Four particles on a line with contact forces, of masses 2, 2, 1 and 2

In the 1D continuum (ħ = 1), four particles with masses 2, 2, 1 and 2 have
H = p₁²/4 + p₂²/4 + p₃²/2 + p₄²/4 + δ(x₁₂) − 3δ(x₁₃) − 2δ(x₁₄) − 3δ(x₂₃) − 2δ(x₂₄) − 2δ(x₃₄).
E is the bottom of the spectrum at zero total momentum, with no exchange symmetry imposed. Here xᵢⱼ = xᵢ − xⱼ.

Final and intermediate bounds are rounded outwards (lower ones down, upper ones up). Percentage gaps come from the printed bounds.

1. Pairs. If the momentum k is conjugate to a separation x, the lowest level of ak² − gδ(x) is −g²/(4a). A sum of such terms is at least the sum of their minima, and repulsions can be dropped. If each particle splits its kinetic energy equally among its attractive pairs, they get a = 7/24, 5/24, 7/24, 5/24, 1/4, and E ≥ −(2·9/(7/24) + 2·4/(5/24) + 4/(1/4))/4 = −1016/35 ≥ −29.03.

2. Local energy. The kinks of ψ = exp(−(1/3)(−3|x₁₂| + 6|x₁₃| + 6|x₁₄| + 6|x₂₃| + 6|x₂₄| + 4|x₃₄|)) cancel every δ. With the particles in a given order, ψ decays along each gap at a rate that sums the coefficients across it. Let Q = Σ (change of rate at a particle)²/(its mass). With rates in units of 1/3, Hψ/ψ = −(1/18)Q. Up to symmetry the orders are
1234: rates 9, 24, 16; Q = 9²/2 + 15²/2 + 8² + 16²/2 = 345
1243: rates 9, 24, 16; Q = 9²/2 + 15²/2 + 8²/2 + 16² = 441
1324: rates 9, 13, 16; Q = 9²/2 + 4² + 3²/2 + 16²/2 = 189
1342: rates 9, 13, 9; Q = 9²/2 + 4² + 4²/2 + 9²/2 = 105
1423: rates 9, 13, 16; Q = 9²/2 + 4²/2 + 3²/2 + 16² = 309
3124: rates 16, 13, 16; Q = 16² + 3²/2 + 3²/2 + 16²/2 = 393
By Barta's inequality the worst order, 1243, gives E ≥ −(1/18)·441 = −24.5.

3. The same ψ as a trial state. An order's weight is its relative multiplicity (1 unless marked) over the product of its rates:
Σ weights = 1/3456 + 1/3456 + 1/1872 + 1/1053 + 1/1872 + 1/3328 ≤ 0.0028973,
Σ weights·Q = 345/3456 + 441/3456 + 189/1872 + 105/1053 + 309/1872 + 393/3328 ≥ 0.71126,
so E ≤ −(1/18)·0.71126/0.0028973 ≤ −13.63.

Result: −24.5 ≤ E ≤ −13.63. Relative to the trial state's total binding, 13.63, the gaps are 113% (equal shares) and 79.8% (local energy). Orders equivalent to 1243 hold 10.0% of ψ², and those equivalent to 1342, with the largest weight, hold 32.8%.

The same argument bounds each pair of fragments. Their largest Q (0 for one without attraction) add up to one of these values, each shown for one split:
234 and 1: 12²/2 + 2²/2 + 10² = 174
124 and 3: 3²/2 + 9²/2 + 12²/2 = 117
123 and 4: 3²/2 + 9²/2 + 12² = 189
34 and 12: 4² + 4²/2 = 24
24 and 13: 6²/2 + 6²/2 + 6²/2 + 6² = 90
So the break-up threshold is at least −(1/18)·189 = −10.5, and the cluster is bound by at least 3.13.

Second case. Four particles with masses 2, 2, 2 and 1 have
H = p₁²/4 + p₂²/4 + p₃²/4 + p₄²/2 − 3δ(x₁₂) − 3δ(x₁₃) − 2δ(x₁₄) − 3δ(x₂₃) − 2δ(x₂₄) − δ(x₃₄).

1. Pairs. If each particle splits its kinetic energy equally among its pairs, they get a = 1/6, 1/6, 1/4, 1/6, 1/4, 1/4, and E ≥ −(3·9/(1/6) + 2·4/(1/4) + 1/(1/4))/4 = −49.5.

2. Local energy. The kinks of ψ = exp(−(1/3)(9|x₁₂| + 9|x₁₃| + 4|x₁₄| + 9|x₂₃| + 4|x₂₄| + 2|x₃₄|)) cancel every δ. With rates in units of 1/3, Hψ/ψ = −(1/18)Q. Up to symmetry the orders are
1234: rates 22, 26, 10; Q = 22²/2 + 4²/2 + 16²/2 + 10² = 478
1243: rates 22, 26, 20; Q = 22²/2 + 4²/2 + 6² + 20²/2 = 486
1324: rates 22, 24, 10; Q = 22²/2 + 2²/2 + 14²/2 + 10² = 442
1342: rates 22, 24, 22; Q = 22²/2 + 2²/2 + 2² + 22²/2 = 490
1423: rates 22, 24, 20; Q = 22²/2 + 2² + 4²/2 + 20²/2 = 454
3124: rates 20, 24, 10; Q = 20²/2 + 4²/2 + 14²/2 + 10² = 406
By Barta's inequality the worst order, 1342, gives E ≥ −(1/18)·490 = −245/9 ≥ −27.23.

3. The same ψ as a trial state.
Σ weights = 1/5720 + 1/11440 + 1/5280 + 1/11616 + 1/10560 + 1/4800 ≤ 0.00084076,
Σ weights·Q = 478/5720 + 486/11440 + 442/5280 + 490/11616 + 454/10560 + 406/4800 ≥ 0.37952,
so E ≤ −(1/18)·0.37952/0.00084076 ≤ −25.07.

Result: −27.23 ≤ E ≤ −25.07. Relative to the trial state's total binding, 25.07, the gaps are 97.4% (equal shares) and 8.6% (local energy). Orders equivalent to 1342 hold 10.2% of ψ², and those equivalent to 3124, with the largest weight, hold 24.8%.

The same argument bounds each pair of fragments. Their largest Q add up to one of these values, each shown for one split:
234 and 1: 13²/2 + 2² + 11²/2 = 149
124 and 3: 13²/2 + 13²/2 = 169
123 and 4: 18²/2 + 18²/2 = 324
34 and 12: 2²/2 + 2² + 9²/2 + 9²/2 = 87
24 and 13: 4²/2 + 4² + 9²/2 + 9²/2 = 105
So the break-up threshold is at least −(1/18)·324 = −18, and the cluster is bound by at least 7.07.